33 spin-polarized electrons in a three-dimensional parabolic dot

N = 33 spin-polarized electrons have H = Σ½(pᵢ² + rᵢ²) + ΣV(rᵢⱼ) on ℝ³, in oscillator units, with V = 0.25/r for each of 528 pair distances r. This is Hooke's atom with ω = 16 in atomic units. E is the ground-state energy.

Bounds are rounded outwards (lower ones down, upper ones up), and the constants in the Onsager bound in the safe direction. Gaps come from the printed numbers.

Filling shells gives 1 × 1.5 + 3 × 2.5 + 6 × 3.5 + 10 × 4.5 + 13 × 5.5 = 146.5 for V = 0, of which 145 is internal. Keeping fractions x of the internal kinetic energy and y of the trap leaves 145√(xy).

Tangent: convexity in r² gives 1/r ≥ 3/(2 × 3.25) − r²/(2 × 3.25³). Over 528 pairs that uses 33 × 0.25/3.25³ = 0.24033 of the trap, so E ≥ 1.5 + 145√0.75967 + 198/3.25, at least 188.80.

Pairs: give them 0.02 of the kinetic energy and 0.26 of the trap, as 0.04p²/33 + 0.26r²/66 + 0.25/r each. Its levels are certified to be at least 0.1225 in odd states. So E ≥ 1.5 + 145√(0.98 × 0.74) + 528 × 0.1225 ≥ 189.66. Giving them everything, as Hall and Post do, yields 143.90.

Onsager: centre a countercharge 33 on the centre of mass, ρ = 0, filling a ball of radius 3.1. Its potential is at least 49.5(1 − ρ²/28.83)/3.1, and its self-energy is 653.4/3.1. Spreading each electron in a ball of radius 3.1/∛33 costs at most 0.9∛33/3.1. As field energy is positive, ΣV + 0.27693 × ½Σρᵢ² ≥ 0.25 × (316.161 − 30.731) up to rounding, so E ≥ 1.5 + 145√0.72307 + 71.357, at least 196.15.

From above, average the C(15, 13) determinants of least quanta at internal frequency Ω. By relative quanta q, with 1/r in units of √(Ω/2π):
q | pairs | ⟨1/r⟩ | product
1 | 174 | 4/3 | 232.000
3 | 3255/16 | 1 | 203.438
5 | 951/8 | 5/6 | 99.063
7 | 507/16 | 35/48 | 23.105
The sum is 557.606, so the energy is 1.5 + 72.5(Ω + 1/Ω) + 55.613√Ω, and Ω = 0.84 gives E ≤ 199.68.

Relative to the shift 199.68 − 146.5, the gaps are 20% for the tangent, 19% for pairs and 6.6% for Onsager, so 196.15 ≤ E ≤ 199.68.

For other N:
N | free | tangent point | tangent bound | radius | Onsager | Ω | upper
16 | 57 | 2.85 | 67.76 | 2.75 | 69.02 | 0.89 | 70.37
32 | 141 | 3.2 | 180.90 | 3.1 | 187.75 | 0.84 | 191.16
34 | 152 | 3.25 | 196.77 | 3.1 | 204.63 | 0.84 | 208.30
66 | 369 | 3.7 | 520.66 | 3.55 | 552.64 | 0.78 | 561.55